Which occupied and virtual blocks of T1 and T2 matter: 6 electrons in 6 orbitals of 1,4-cyclohexadiene with its C5–H12 bond stretched to 1.70 Å

1,4-cyclohexadiene (C₆H₈, SMILES C1=CCC=CC1, with its heavy atoms numbered from the left), with its C5–H12 bond stretched from 1.08 to 1.70 Å. Bond lengths in Å: C4–C5 1.32; C5–C6 1.50; C4–H11 1.08. We keep 6 electrons in 6 localized RHF/6-31G orbitals, and freeze the other 38. Filled in the mean field: 1 = σ(C5–C6), 2 = σ(C4–H11), 3 = π(C4–C5). Empty: 4 = π*(C4–C5), 5 = σ*(C5–C6), 6 = σ*(C4–H11).

H = Σ h_pq E_pq + ½ Σ (pq|rs)(E_pq E_rs − δ_qr E_ps), where E_pq = a_p†a_q + b_p†b_q, and a and b annihilate up and down electrons. Our bounds are for this finite model, defined by these rounded integrals, with h_pq = h_qp, (pq|rs) = (qp|rs) = (rs|pq) and all others zero. Repulsion integrals under 2 were replaced by their mean field. All energies are in millihartree.
h11 = −2628, h22 = −2537, h33 = −2291, h44 = −2055, h55 = −1633, h66 = −1638, h12 = 58, h15 = −224, h26 = −215, h34 = 6, h56 = 33
(11|11) = 699, (11|22) = 221, (11|33) = 372, (11|44) = 399, (11|55) = 641, (11|66) = 224, (22|22) = 689, (22|33) = 375, (22|44) = 399, (22|55) = 226, (22|66) = 645, (33|33) = 455, (33|44) = 468, (33|55) = 366, (33|66) = 372, (44|44) = 504, (44|55) = 395, (44|66) = 398, (55|55) = 638, (55|66) = 228, (66|66) = 652
(13|13) = 20, (14|14) = 25, (15|15) = 153, (16|16) = 3, (23|23) = 19, (24|24) = 25, (25|25) = 3, (26|26) = 159, (34|34) = 140, (35|35) = 13, (36|36) = 12, (45|45) = 21, (46|46) = 18, (56|56) = 2
(11|12) = −2, (11|15) = 16, (11|16) = 26, (11|25) = −18, (11|26) = 35, (11|34) = −115, (22|15) = 35, (22|16) = −16, (22|25) = 29, (22|26) = 5, (22|34) = 112, (22|56) = 8, (33|12) = −9, (33|15) = 76, (33|26) = 76, (33|56) = 8, (44|12) = −8, (44|15) = 88, (44|25) = 2, (44|26) = 90, (44|56) = 11, (55|12) = −2, (55|16) = 22, (55|25) = −18, (55|26) = 36, (55|34) = −109, (66|15) = 35, (66|16) = −16, (66|25) = 26, (66|26) = −7, (66|34) = 110, (66|56) = 8
(12|15) = −6, (12|26) = −7, (13|14) = −21, (13|35) = 14, (13|45) = −19, (14|24) = −4, (14|35) = −16, (14|45) = 21, (14|46) = −2, (15|16) = −2, (15|26) = 8, (15|34) = −40, (15|56) = 10, (16|25) = −2, (16|26) = 3, (16|34) = −9, (23|24) = 21, (23|36) = 13, (23|46) = 16, (24|35) = 2, (24|36) = 15, (24|46) = 19, (25|34) = 12, (26|34) = 38, (26|56) = 11, (34|56) = 3, (35|45) = −16, (36|46) = 15

We want the energy E of the lowest singlet to within 0.4, using only some blocks of the three-index conditions. A block takes each factor from one class of the mean field's orbitals: occupied (o), {1,2,3}; virtual (v), {4,5,6}. The variational 2-RDM (two-electron reduced density matrix) lower bound, or bootstrap, is a semidefinite program. Its unknowns are the one- and two-body moments (expectation values), and it minimizes ⟨H⟩ under conditions that the true state meets. The moments that it finds, the minimizer, need not be those of any state. They can be taken real, and averaged over spin rotations and the changes of orbitals' signs that leave H unchanged. We start with the sum rules ⟨N⟩ = 6, ⟨E_pq N⟩ = 6⟨E_pq⟩ and ⟨S²⟩ = 0, and with ⟨O†O⟩ ≥ 0 for every O that removes two electrons (the P condition), adds two (Q) or moves one (G). At each step we try further conditions, shortlist them, and from that list keep the cheapest that meets the target, or else the cheapest that gains at least half as much as the best. A new block can be a matrix of its own, or share one with other blocks, which adds the entries between them. If it joins the last matrix that we kept, we count only the rise in cost.

For orbital 1, say, α1 = a1†a1, β1 = b1†b1, α1′ = 1 − α1, n1 = E11, m1 = 2 − n1, S1 is its spin, and z1 projects on zero occupation. A configuration lists the number of electrons in each orbital. The upper bound comes from a trial state, here the lowest singlet eigenvector, at −9334.195. Its main configurations, with their weights rounded down, are 222000 94.8%, 220200 3.3%, 202002 0.74%, 022020 0.58%, 121110 0.19%, 211101 0.19%. Numbers are computed in floating point unless they are called proved. Proved bounds are rounded outwards. Unproved energies and gains can be off by 1 in their last digit, as we round them so that they add up. Working uses the printed numbers, an expectation value given without working uses the unrounded moments, and a 0 may be a small number rounded.

Step 1. P, Q and G give −9339.010, which leaves a gap of 4.815. We show a few of the moments, rounded, in units of 10⁻⁴. We mostly pick ones that differ a lot from the trial state's, or that a test below depends on.
moment | meaning | trial state | minimizer
z2 | σ(C4–H11) empty | 80 | 97
m1m2 | holes in σ(C5–C6) times holes in σ(C4–H11) | 4 | 123
m2n5 | holes in σ(C4–H11) times electrons in σ*(C5–C6) | 5 | 115
n4n6 | electrons in π*(C4–C5) times electrons in σ*(C4–H11) | 33 | 119
E51² | a pair from σ(C5–C6) to σ*(C5–C6) | −1557 | −1689
E62² | a pair from σ(C4–H11) to σ*(C4–H11) | −1760 | −1868
E32E64 | electrons from σ(C4–H11) to π(C4–C5) and from π*(C4–C5) to σ*(C4–H11) | −231 | −324
Against the trial state, the minimizer changes the terms of H that move no electrons by +5.64. Among the others, it saves most on moving a pair from σ(C5–C6) to σ*(C5–C6) (−2.03), then a pair from σ(C4–H11) to σ*(C4–H11) (−1.72), then two electrons from σ(C4–H11) and π(C4–C5) to π*(C4–C5) and σ*(C4–H11) (−1.34).
With K = n4 + n5 + n6 electrons excited, ⟨K(K − 1)⟩/⟨K⟩ would be 1 for double excitations alone. It is 1.05 in the trial state and 1.55 in the minimizer, whose excitations come in larger bunches.

To find the numbered tests, we scan thousands of simple three-index inequalities at the minimizer, and pick a few that it breaks, favouring short ones with a large estimated gain.

Erdahl's T2 condition is ⟨O†O + OO†⟩ ≥ 0 for any sum O of products of a creator followed by two annihilators. The three-body terms cancel.
(1) This tests the amplitude for moving two electrons from σ(C4–H11) and π*(C4–C5) to π(C4–C5) and σ*(C4–H11) with the T2 operators u = b2†a2a6, v = b2†a3a4 and w = b3†a2a4, writing (u,v) for ⟨u†v + vu†⟩.
(u,u) = ⟨α2β2′α6 + α2′β2α6′⟩ = ⟨½ m2 − z2 + ⅔ S2·S6⟩ = ½(201) − 97 + ⅔(−4) ≈ 0.8
(v,v) = ⟨β2′α3α4 + β2α3′α4′⟩ = ⟨½ m3 − ¼ m2m3 + ¼ m2n4 − ¼ m3n4 + ⅓ S2·S3 + ⅓ S2·S4 + ⅓ S3·S4⟩ = ½(763) − ¼(112) + ¼(122) − ¼(1497) + ⅓(−11) + ⅓(9) + ⅓(−17) ≈ 3.4
(w,w) = ⟨α2β3′α4 + α2′β3α4′⟩ = ⟨½ m2 − ¼ m2m3 − ¼ m2n4 + ¼ m3n4 + ⅓ S2·S3 + ⅓ S2·S4 + ⅓ S3·S4⟩ = ½(201) − ¼(112) − ¼(122) + ¼(1497) + ⅓(−11) + ⅓(9) + ⅓(−17) ≈ 410
(u,v) = ⟨a2†a6†a4a3⟩ = ⟨⅙ E23E64 − ⅙ E63E24⟩ = ⅙(−10) − ⅙(−9) ≈ −0.2
(u,w) = ⟨−a6†b3†b2a4⟩ = ⟨−⅓ E32E64 − ⅙ E62E34⟩ = −⅓(−324) − ⅙(168) = 80
(v,w) = ⟨−a3†b3†b2a2⟩ = ⟨−½ E32²⟩ = −½(67) = −33.5
For O = 5u − 2v − w, (O,O) = 25(0.8) + 4(3.4) + 410 − 20(−0.2) − 10(80) + 4(−33.5) ≈ −486, which is impossible. The trial state gives 75.

(2) This tests the amplitude for moving two electrons from σ(C4–H11) and π*(C4–C5) to π(C4–C5) and σ*(C4–H11) with the T2 operators u = E46a2, v = E32a2 and w = E42a6.
(u,u) = ⟨n6 + ½ m2n4 − ½ m2n6 − ½ n4n6 − 2 S4·S6⟩ = 201 + ½(122) − ½(394) − ½(119) − 2(−8) = 21.5
(v,v) = ⟨½ m3 + z2 − ½ m2m3⟩ = ½(763) + 97 − ½(112) = 422.5
(w,w) = ⟨n6 + ½ m2n4 − ½ m2n6 − ½ n4n6 − 2 S2·S4⟩ = 201 + ½(122) − ½(394) − ½(119) − 2(9) = −12.5, which is already impossible
(u,v) = ⟨½ E32E64⟩ = ½(−324) = −162
(u,w) = ⟨−½ n6 − ¼ m2n4 + ¼ m2n6 + ¼ n4n6 + S2·S4 − S2·S6 + S4·S6⟩ = −½(201) − ¼(122) + ¼(394) + ¼(119) + 9 − (−4) + (−8) = 2.25
(v,w) = ⟨−½ E32E64 − ½ E62E34⟩ = −½(−324) − ½(168) = 78
For O = 2u + v − w, (O,O) = 4(21.5) + 422.5 + (−12.5) + 4(−162) − 4(2.25) − 2(78) = −317, which is impossible. The trial state gives 117.

T1 is like T2, but for products of three annihilators.
A condition's cost is its number of Lagrange multipliers: one for an equation or inequality, and r(r + 1)/2 for each spin block with r rows, which makes 2034 for P, Q and G. Its least eigenvalue is that of its matrix at the current minimizer, in the moments' units, with a row for each distinct product of operators. Its gain is the rise in the bound when we add it and solve again.
condition | cost | least eigenvalue | gain
T1 on ooo | 37 | 9513 | 0.000
T1 on oov | 423 | −35 | 3.271
T1 on ovv | 423 | −37 | 2.527
T1 on vvv | 37 | 9512 | 0.000
T2 on o†oo | 423 | −11 | 0.184
T2 on o†ov | 1863 | −35 | 2.935
T2 on o†vv | 423 | 9495 | 0.000
T2 on v†oo | 423 | 9495 | 0.000
T2 on v†ov | 1863 | −37 | 2.519
T2 on v†vv | 423 | −7.5 | 0.082
We keep T1 on oov, and the gap falls to 1.544.

Step 2.
moment | meaning | trial state | minimizer
m1m2 | holes in σ(C5–C6) times holes in σ(C4–H11) | 4 | 154
m1m3 | holes in σ(C5–C6) times holes in π(C4–C5) | 31 | 94
m2n4 | holes in σ(C4–H11) times electrons in π*(C4–C5) | 40 | 117
m2n5 | holes in σ(C4–H11) times electrons in σ*(C5–C6) | 5 | 153
E41E53 | electrons from σ(C5–C6) to π*(C4–C5) and from π(C4–C5) to σ*(C5–C6) | 268 | 343
⟨K(K − 1)⟩/⟨K⟩ is 1.55, against 1.05 in the trial state.

(3) This tests the amplitude for moving an electron from π(C4–C5) to π*(C4–C5) with the T2 operators u = b3†a1a5, v = b4†a1a5 and w = b1†a3a5.
(u,u) = ⟨α1β3′α5 + α1′β3α5′⟩ = ⟨½ m1 − ¼ m1m3 − ¼ m1n5 + ¼ m3n5 + ⅓ S1·S3 + ⅓ S1·S5 + ⅓ S3·S5⟩ = ½(154) − ¼(94) − ¼(279) + ¼(95) + ⅓(−16) + ⅓(−5) + ⅓(3) = 1.5
(v,v) = ⟨α1β4′α5 + α1′β4α5′⟩ = ⟨½ n5 + ¼ m1n4 − ¼ m1n5 − ¼ n4n5 + ⅓ S1·S4 + ⅓ S1·S5 + ⅓ S4·S5⟩ = ½(153) + ¼(104) − ¼(279) − ¼(96) + ⅓(5) + ⅓(−5) + ⅓(−14) ≈ 4.1
(w,w) = ⟨β1′α3α5 + β1α3′α5′⟩ = ⟨½ m3 − ¼ m1m3 + ¼ m1n5 − ¼ m3n5 + ⅓ S1·S3 + ⅓ S1·S5 + ⅓ S3·S5⟩ = ½(746) − ¼(94) + ¼(279) − ¼(95) + ⅓(−16) + ⅓(−5) + ⅓(3) = 389.5
(u,v) = ⟨b4†b3α1′ − b4†b3α5⟩ = ⟨⅓ E43m1 − ⅓ E43n5 − ⅙ E41E13 − ⅙ E53E45⟩ = ⅓(−6) − ⅓(−3) − ⅙(14) − ⅙(13) = −5.5
(u,w) = ⟨−a3†b3†b1a1⟩ = ⟨−½ E31²⟩ = −½(56) = −28
(v,w) = ⟨−a3†b4†b1a1⟩ = ⟨−½ E31E41⟩ = −½(0) = 0
For O = 11u + 7v + w, (O,O) = 121(1.5) + 49(4.1) + 389.5 + 154(−5.5) + 22(−28) + 14(0) ≈ −691, which is impossible. The trial state gives 228.

(4) This tests the amplitude for moving an electron from π(C4–C5) to π*(C4–C5) with the T1 operators u = a2b3a6, v = b2a4a6 and w = b2a3a6.
(u,u) = ⟨α2β3α6 + α2′β3′α6′⟩ = ⟨½ n6 + ¼ m2m3 − ¼ m2n6 − ¼ m3n6 − ⅓ S2·S3 + ⅓ S2·S6 − ⅓ S3·S6⟩ = 10
(v,v) = ⟨β2α4α6 + β2′α4′α6′⟩ = ⟨½ m2 − ¼ m2n4 − ¼ m2n6 + ¼ n4n6 − ⅓ S2·S4 − ⅓ S2·S6 + ⅓ S4·S6⟩ = 1
(w,w) = ⟨β2α3α6 + β2′α3′α6′⟩ = ⟨½ n6 + ¼ m2m3 − ¼ m2n6 − ¼ m3n6 − ⅓ S2·S3 − ⅓ S2·S6 + ⅓ S3·S6⟩ = 15
(u,v) = ⟨−a4†b2†b3a2⟩ = ⟨⅙ E43m2 − ⅓ E42E23⟩ = 8
(u,w) = ⟨−a2†b3†b2a3⟩ = ⟨⅔ S2·S3⟩ = −11
(v,w) = ⟨−a4†a3β2′ + a4†a3α6⟩ = ⟨−⅓ E43m2 + ⅙ E43n6 + ⅙ E42E23 − ⅙ E63E46⟩ = −4
For O = 2u − 2v + w, (O,O) = 4(10) + 4(1) + 15 − 8(8) + 4(−11) − 4(−4) = −33, which is impossible. The trial state gives 12.1.

From here on we list a block on its own only if its least eigenvalue is negative, and among the six lowest for single blocks. We try only a few shared matrices: up to five that add a block to the last matrix that we kept and, from step 3, up to two that pair new blocks of the other type, T1 or T2. Where there are more to choose from, we compare their least eigenvalues, and favour low ones. We solve with 12 conditions, and list 7.
condition | cost | least eigenvalue | gain
T1 on ovv | 423 | −6.3 | 0.108
T2 on o†ov | 1863 | −5.1 | 0.139
T2 on v†ov | 1863 | −9.4 | 0.162
T2 on v†vv | 423 | −0.28 | 0.000
T1 on oov and ooo in one matrix | 262 | −0.55 | 0.024
T1 on oov and ovv in one matrix | 1233 | −23 | 0.598
T1 on oov and vvv in one matrix | 262 | −10 | 0.511
The last addition has cut the gain of T1 on ovv from 2.527 to 0.108. We keep T1 on oov and vvv in one matrix, and the gap falls to 1.033.

Step 3.
moment | meaning | trial state | minimizer
m1m2 | holes in σ(C5–C6) times holes in σ(C4–H11) | 4 | 99
m2n5 | holes in σ(C4–H11) times electrons in σ*(C5–C6) | 5 | 101
n5n6 | electrons in σ*(C5–C6) times electrons in σ*(C4–H11) | 4 | 96
E42E23 | electrons from σ(C4–H11) to π*(C4–C5) and from π(C4–C5) to σ(C4–H11) | −2 | −23
E62E43 | electrons from σ(C4–H11) to σ*(C4–H11) and from π(C4–C5) to π*(C4–C5) | −580 | −653
⟨K(K − 1)⟩/⟨K⟩ is 1.35, against 1.05 in the trial state.

(5) This tests the amplitude for moving an electron from σ(C4–H11) to σ*(C5–C6) with the T2 operators u = b2†a2a6, v = b5†a2a6 and w = b3†a2a4.
(u,u) = ⟨α2β2′α6 + α2′β2α6′⟩ = ⟨½ m2 − z2 + ⅔ S2·S6⟩ = ½(198) − 85 + ⅔(−5) ≈ 10.7
(v,v) = ⟨α2β5′α6 + α2′β5α6′⟩ = ⟨½ n6 + ¼ m2n5 − ¼ m2n6 − ¼ n5n6 + ⅓ S2·S5 + ⅓ S2·S6 + ⅓ S5·S6⟩ = ½(184) + ¼(101) − ¼(347) − ¼(96) + ⅓(−3) + ⅓(−5) + ⅓(−3) ≈ 2.8
(w,w) = ⟨α2β3′α4 + α2′β3α4′⟩ = ⟨½ m2 − ¼ m2m3 − ¼ m2n4 + ¼ m3n4 + ⅓ S2·S3 + ⅓ S2·S4 + ⅓ S3·S4⟩ = ½(198) − ¼(70) − ¼(89) + ¼(1423) + ⅓(−16) + ⅓(3) + ⅓(−6) ≈ 409
(u,v) = ⟨b5†b2α2′ − b5†b2α6⟩ = ⟨½ E52m2 − ⅓ E52n6 − ⅙ E62E56⟩ = ½(13) − ⅓(−12) − ⅙(0) = 10.5
(u,w) = ⟨−a6†b3†b2a4⟩ = ⟨−⅓ E32E64 − ⅙ E62E34⟩ = −⅓(−253) − ⅙(169) ≈ 56
(v,w) = ⟨−a4†b5†b3a6⟩ = ⟨−⅙ E43E56 − ⅓ E53E46⟩ = −⅙(−15) − ⅓(9) = −0.5
For O = 7u − 6v − w, (O,O) = 49(10.7) + 36(2.8) + 409 − 84(10.5) − 14(56) + 12(−0.5) ≈ −638, which is impossible. The trial state gives 238.

(6) This tests the amplitude for moving an electron from π(C4–C5) to π*(C4–C5) with the T1 operators u = a2b3a6, v = b2a4a6 and w = a2b2a4.
(u,u) = ⟨α2β3α6 + α2′β3′α6′⟩ = ⟨½ n6 + ¼ m2m3 − ¼ m2n6 − ¼ m3n6 − ⅓ S2·S3 + ⅓ S2·S6 − ⅓ S3·S6⟩ = ½(184) + ¼(70) − ¼(347) − ¼(65) − ⅓(−16) + ⅓(−5) − ⅓(3) ≈ 9.2
(v,v) = ⟨β2α4α6 + β2′α4′α6′⟩ = ⟨½ m2 − ¼ m2n4 − ¼ m2n6 + ¼ n4n6 − ⅓ S2·S4 − ⅓ S2·S6 + ⅓ S4·S6⟩ = ½(198) − ¼(89) − ¼(347) + ¼(62) − ⅓(3) − ⅓(−5) + ⅓(−12) ≈ 2.2
(w,w) = ⟨α2β2α4 + α2′β2′α4′⟩ = ⟨½ n4 + z2 − ½ m2n4⟩ = ½(745) + 85 − ½(89) = 413
(u,v) = ⟨−a4†b2†b3a2⟩ = ⟨⅙ E43m2 − ⅓ E42E23⟩ = ⅙(3) − ⅓(−23) ≈ 8.2
(u,w) = ⟨a6†b3†b2a4⟩ = ⟨⅓ E32E64 + ⅙ E62E34⟩ = ⅓(−253) + ⅙(169) ≈ −56
(v,w) = ⟨−a6†a2β2′ + a6†a2α4⟩ = ⟨−½ E62m2 + ⅙ E62n4 − ⅙ E42E64⟩ = −½(−1) + ⅙(−28) − ⅙(10) ≈ −5.8
For O = 8u − 8v + w, (O,O) = 64(9.2) + 64(2.2) + 413 − 128(8.2) + 16(−56) − 16(−5.8) ≈ −710, which is impossible. The trial state gives 205.

We solve with 12 conditions, and list 9.
condition | cost | least eigenvalue | gain
T1 on ovv | 423 | −4.6 | 0.032
T2 on o†oo | 423 | −0.03 | 0.000
T2 on o†ov | 1863 | −4.1 | 0.040
T2 on v†ov | 1863 | −10 | 0.060
T2 on v†vv | 423 | −0.19 | 0.000
T1 on oov, vvv and ooo in one matrix | 327 | −0.47 | 0.019
T1 on oov, vvv and ovv in one matrix | 1458 | −20 | 0.521
T2 on o†vv and v†ov in one matrix | 3987 | −18 | 0.219
T2 on o†ov and v†ov in one matrix | 7371 | −13 | 0.357
We keep T1 on oov, vvv and ovv in one matrix, and the gap falls to 0.512.

Step 4.
moment | meaning | trial state | minimizer
m1m2 | holes in σ(C5–C6) times holes in σ(C4–H11) | 4 | 83
m2n5 | holes in σ(C4–H11) times electrons in σ*(C5–C6) | 5 | 83
n5n6 | electrons in σ*(C5–C6) times electrons in σ*(C4–H11) | 4 | 80
E51E43 | electrons from σ(C5–C6) to σ*(C5–C6) and from π(C4–C5) to π*(C4–C5) | 594 | 631
E62E43 | electrons from σ(C4–H11) to σ*(C4–H11) and from π(C4–C5) to π*(C4–C5) | −580 | −623
Against the trial state, the minimizer changes the terms of H that move no electrons by +1.07. Among the others, it saves most on moving two electrons from σ(C4–H11) and π(C4–C5) to π*(C4–C5) and σ*(C4–H11) (−0.33), then two electrons from σ(C5–C6) and π(C4–C5) to π*(C4–C5) and σ*(C5–C6) (−0.32), then a pair from π(C4–C5) to π*(C4–C5) (−0.19).
⟨K(K − 1)⟩/⟨K⟩ is 1.24, against 1.05 in the trial state.

We solve with 10 conditions, and list 5.
condition | cost | least eigenvalue | gain
T2 on o†ov | 1863 | −0.67 | 0.002
T2 on v†ov | 1863 | −1.3 | 0.006
T1 on oov, vvv, ovv and ooo in one matrix | 552 | −1.9 | 0.089
T2 on o†vv and v†ov in one matrix | 3987 | −8.9 | 0.134
T2 on o†ov and v†oo in one matrix | 3987 | −2.7 | 0.100
We keep T2 on o†vv and v†ov in one matrix, and the gap falls to 0.378.

T2′ extends T2 by letting each of its two squares add its own single annihilators, on any of the same orbitals, to O.
These four additions cost 6130, and meet the target. Leaving out each matrix in turn would lose 0.837 and 0.134. For comparison, P, Q and G would leave 0.423 with all of T1 at a cost of 2695, or 0.047 with all of T2′ at a cost of 30201.

For the conditions that we kept, the Lagrange multipliers write H as a constant plus terms with nonnegative expectation values (a sum-of-squares certificate, too long to print). Rounding them and the trial state, checking in exact arithmetic and rounding the result outwards proves −9334.574 ≤ E ≤ −9334.195.
Evaluating the certificate in the trial state shows where the remaining gap is, rounded so as to add up: 0.044 in P, 0.033 in Q, 0.122 in G, 0.102 in T1 on oov, vvv and ovv in one matrix and 0.077 in T2 on o†vv and v†ov in one matrix.